Coupled CH₃ and CD₃ tops in 2,2-dimethyl-1,3-dioxolane

In 2,2-dimethyl-1,3-dioxolane (SMILES CC1(C)OCCO1), in one puckered conformation, top 1 is a CH₃ on C and top 2 a CD₃ on C. Let φᵢ be top i's angle from the potential's minimum, right-handed about the bond that points out to it. With pᵢ = −i∂/∂φᵢ, yᵢ = 1 − cos 3φᵢ and sᵢ = sin 3φᵢ, the model on the torus is, in cm⁻¹,

H = 5.32p₁² + 2.71p₂² − 0.03p₁p₂ + 600y₁ + 600y₂ + 106y₁y₂ − 79s₁s₂.

The potential was fitted to MP2/def2-TZVP energies of relaxed structures (rms error 80 cm⁻¹), and the kinetic terms come from the moments of inertia; the rounded numbers define H. Each pᵢ is conserved modulo 3. Let E(σ₁,σ₂) be the lowest level with pᵢ ≡ σᵢ, and bound E(0,0), E(1,0), E(0,1), E(1,1) and E(1,−1) well enough to order them. All claims are about this model, not about experiment.

Bounds, including derived ones and the separated tops' levels, are rounded outwards (lower ones down, upper ones up), unless marked ≈. The percentage comes from the printed numbers.

First separate the tops, using −0.03p₁p₂ ≥ −0.015(p₁² + p₂²), 106y₁y₂ ≥ 0 and −79s₁s₂ ≥ −39.5(s₁² + s₂²). Then H ≥ h₁ + h₂, with h₁ = 5.305p₁² + 600y₁ − 39.5s₁² and h₂ = 2.695p₂² + 600y₂ − 39.5s₂². Plane waves with a bounded tail give their two lowest levels from below: h₁ has 109.708 and 325.024 for σ = 0, and 109.708 and 325.024 for σ = ±1; h₂ has 78.593 and 233.827 for σ = 0, and 78.593 and 233.827 for σ = ±1. The sum of the two tops' lowest levels bounds a sector's lowest level. The smaller sum with one top excited, β, bounds its next level.

In every sector the separable bound is 188.301, and β = 343.535.

Against the upper bound E(0,0) ≤ 201.195179 found below, this is 12.9 too low (6.4% of E(0,0), in 400 ms), whereas the product state closest to the last Ritz vector below gives E(0,0) ≤ 201.52, 0.32 higher. Switching on one coupling at a time (uncertified), −0.03p₁p₂ moves the level by −0.00037 and leaves a slack of 0.39; 106y₁y₂ moves the level by 0.75 and leaves a slack of 0.75; −79s₁s₂ moves the level by −0.35 and leaves a slack of 12.

In waves with pᵢ = σᵢ + 3kᵢ, the diagonal is the kinetic energy plus 1306, and the elements for a step in (p₁, p₂) are −353 for ±(3, 0), −353 for ±(0, 3), 46.25 for ±(3, 3) and 6.75 for ±(3, −3). Keep |kᵢ| ≤ M. The Ritz vector's mean and variance, evaluated exactly, go into Temple's inequality with β. In the table it first beats the separable bound at M = 4, where it is 201.710 − 527.99/(343.535 − 201.710) ≈ 197.99 for E(0,0). Differences between sectors are taken before the levels' bounds are rounded.

M | E(0,0) | E(1,0) − E(0,0) | E(0,1) − E(0,0) | E(1,1) − E(1,−1) | time
1 | no bound | no bound | no bound | no bound | –
2 | [28, 239] | [−218, 212] | [−214, 211] | [−226, 226] | 20 ms
3 | [175, 207] | [−33, 32] | [−32, 32] | [−36, 36] | 30 ms
4 | [197.9, 201.8] | [−4.1, 3.8] | [−4.3, 3.9] | [−4.8, 4.8] | 50 ms
5 | [200.93, 201.23] | [−0.32, 0.30] | [−0.39, 0.32] | [−0.43, 0.43] | 70 ms
6 | [201.181, 201.197] | [−0.016, 0.016] | [−0.023, 0.017] | [−0.025, 0.025] | 100 ms
7 | [201.19470, 201.19522] | [−0.0006, 0.0006] | [−0.0009, 0.0006] | [−0.0010, 0.0010] | 200 ms
8 | [201.195167, 201.195179] | [−0.7×10⁻⁵, 1.6×10⁻⁵] | [−2.2×10⁻⁵, 1.3×10⁻⁵] | [−2.3×10⁻⁵, 2.3×10⁻⁵] | 200 ms
9 | [201.195178, 201.195179] | [4.30×10⁻⁶, 4.65×10⁻⁶] | [−3.8×10⁻⁷, 1.9×10⁻⁷] | [−3.9×10⁻⁷, 3.9×10⁻⁷] | 400 ms
10 | [201.195178, 201.195179] | [4.4733×10⁻⁶, 4.4772×10⁻⁶] | [−3.4×10⁻⁹, 3.2×10⁻⁹] | [−4.7×10⁻⁹, 4.7×10⁻⁹] | 400 ms
11 | [201.195178, 201.195179] | [4.4752×10⁻⁶, 4.4753×10⁻⁶] | [1.099×10⁻⁹, 1.154×10⁻⁹] | [−4.0×10⁻¹¹, 4.0×10⁻¹¹] | 600 ms
12 | [201.195178, 201.195179] | [4.4752×10⁻⁶, 4.4753×10⁻⁶] | [1.1379×10⁻⁹, 1.1383×10⁻⁹] | [−2.6×10⁻¹³, 2.6×10⁻¹³] | 700 ms
13 | [201.195178, 201.195179] | [4.4752×10⁻⁶, 4.4753×10⁻⁶] | [1.1381×10⁻⁹, 1.1382×10⁻⁹] | [−1.3×10⁻¹⁵, 1.2×10⁻¹⁵] | 800 ms

The sign of E(1,0) − E(0,0) is fixed at M = 9, the sign of E(0,1) − E(0,0) is fixed at M = 11 and the sign of E(1,1) − E(1,−1) stays open. The splitting E(1,0) − E(0,0) is 134.16 to 134.17 kHz. For independent tops the splittings would add; here the mean of E(1,±1) departs from that by an amount in [−1.5×10⁻¹⁵, 1.7×10⁻¹⁵].

Gaps and ratios use the printed bounds unless stated. Intermediate decimals and uncertified values are each rounded from full precision. The conclusions use the row M = 13.